A one-dimensional mixture of one Bose gas and two Fermi gases with contact repulsion

Spinless particles fill an infinite line, with ħ = 1, total density 1 and pair potentials λc δ(x − x′). We bound the ground-state energy per particle, E, at λ = 0.05, 0.2, 0.5 and 10.

Species | Density | Mass | c with A | c with B | c with C
A (boson) | 0.4 | 1 | 4 | 1 | 2
B (fermion) | 0.4 | 1 | 1 | – | 3
C (fermion) | 0.2 | 1 | 2 | 3 | –

Bounds on E and e(γ) are rounded outwards (lower ones down, upper ones up). Gaps come from the printed numbers.

A Lieb–Liniger gas of density n, inverse mass μ and coupling g has the energy density μn³e(γ)/2, with γ = g/(μn). Here e rises from γ at weak coupling to π²/3, and is enclosed from its integral equation, at the unrounded γ. The lowest state of any symmetry is bosonic, so this is a lower bound for any set of species that share μ and g. Split H into such pieces, where the μ's of those that hold a species add to at most its 1/mass, and the g's of those that hold a pair to at most its λc. The pieces' energies add to a lower bound. Like fermions never meet, so their coupling counts as ∞.

λ | Piece | n | μ | g | γ | e(γ) ≥ | Energy
0.05 | ABC | 1 | 0.035 | 0.05 | 1.43 | 0.83279 | 0.01457
0.05 | AC | 0.6 | 0.094 | 0.05 | 0.887 | 0.58230 | 0.00591
0.05 | BC | 0.6 | 0.027 | 0.1 | 6.17 | 1.9416 | 0.00566
0.05 | A | 0.4 | 0.871 | 0.1 | 0.287 | 0.22707 | 0.00633
0.05 | B | 0.4 | 0.938 | ∞ | ∞ | 3.2898 | 0.09875
0.05 | C | 0.2 | 0.844 | ∞ | ∞ | 3.2898 | 0.01111
So E ≥ 0.1423.
0.2 | ABC | 1 | 0.13 | 0.2 | 1.54 | 0.8778 | 0.0571
0.2 | AC | 0.6 | 0.27 | 0.2 | 1.23 | 0.7489 | 0.0218
0.2 | BC | 0.6 | 0.11 | 0.4 | 6.06 | 1.926 | 0.0229
0.2 | A | 0.4 | 0.6 | 0.4 | 1.67 | 0.9283 | 0.0178
0.2 | B | 0.4 | 0.76 | ∞ | ∞ | 3.289 | 0.0800
0.2 | C | 0.2 | 0.49 | ∞ | ∞ | 3.289 | 0.0064
So E ≥ 0.206.
0.5 | ABC | 1 | 0.28 | 0.5 | 1.79 | 0.9733 | 0.1363
0.5 | AC | 0.6 | 0.33 | 0.5 | 2.53 | 1.219 | 0.0434
0.5 | BC | 0.6 | 0.27 | 1 | 6.17 | 1.941 | 0.0566
0.5 | A | 0.4 | 0.39 | 1 | 6.41 | 1.972 | 0.0246
0.5 | B | 0.4 | 0.45 | ∞ | ∞ | 3.289 | 0.0474
0.5 | C | 0.2 | 0.12 | ∞ | ∞ | 3.289 | 0.0016
So E ≥ 0.309.
10 | ABC | 1 | 1 | 10 | 10.0 | 2.310 | 1.155
So E ≥ 1.15. Unused coupling: AA 30, AC 10, BC 20.

From above, a group of species shares one Lieb–Liniger wavefunction, with μ averaged over its particles and g over its pairs. Groups that overlap are independent, and add the mean field λc n n′ for each two of their species. Separate domains divide the line; n is then the density inside one, and its energy is weighted by its share.

λ | Group | Domain (share) | n | μ | g | γ | e(γ) ≤ | Energy
0.05 | A | 1 (1) | 0.4 | 1 | 0.2 | 0.500 | 0.3660 | 0.01171
0.05 | B | 1 (1) | 0.4 | 1 | ∞ | ∞ | 3.290 | 0.10528
0.05 | C | 1 (1) | 0.2 | 1 | ∞ | ∞ | 3.290 | 0.01316
Mean field adds 0.02800, so E ≤ 0.1582.
0.2 | A | 1 (1) | 0.4 | 1 | 0.8 | 2.00 | 1.051 | 0.0336
0.2 | B | 1 (1) | 0.4 | 1 | ∞ | ∞ | 3.290 | 0.1053
0.2 | C | 1 (1) | 0.2 | 1 | ∞ | ∞ | 3.290 | 0.0132
Mean field adds 0.1120, so E ≤ 0.265.
0.5 | A | 1 (1) | 0.4 | 1 | 2 | 5.00 | 1.769 | 0.0566
0.5 | B | 1 (1) | 0.4 | 1 | ∞ | ∞ | 3.290 | 0.1053
0.5 | C | 1 (1) | 0.2 | 1 | ∞ | ∞ | 3.290 | 0.0132
Mean field adds 0.2800, so E ≤ 0.456.
10 | A | 1 (0.39) | 40/39 | 1 | 40 | 39.0 | 2.978 | 0.627
10 | BC | 2 (0.61) | 60/61 | 1 | ∞ | ∞ | 3.290 | 0.955
So E ≤ 1.59.

Method | λ = 0.05 | λ = 0.2 | λ = 0.5 | λ = 10
E ≥, pieces of one species (0.02 s per λ) | 0.1301 | 0.152 | 0.175 | 0.21
E ≥, pieces of up to two species (0.05 s) | 0.1399 | 0.199 | 0.293 | 0.69
E ≥, pieces of up to three species (0.06 s) | 0.1423 | 0.206 | 0.309 | 1.15
E ≤, all independent | 0.1582 | 0.265 | 0.456 | 5.82
E ≤, one group | 1.6450 | 1.645 | 1.645 | 1.65
E ≤, all apart | 0.5789 | 0.798 | 1.018 | 1.59
E ≤, best grouping | 0.1582 | 0.265 | 0.456 | 1.59
best gap/upper bound | 10% | 22% | 32% | 28%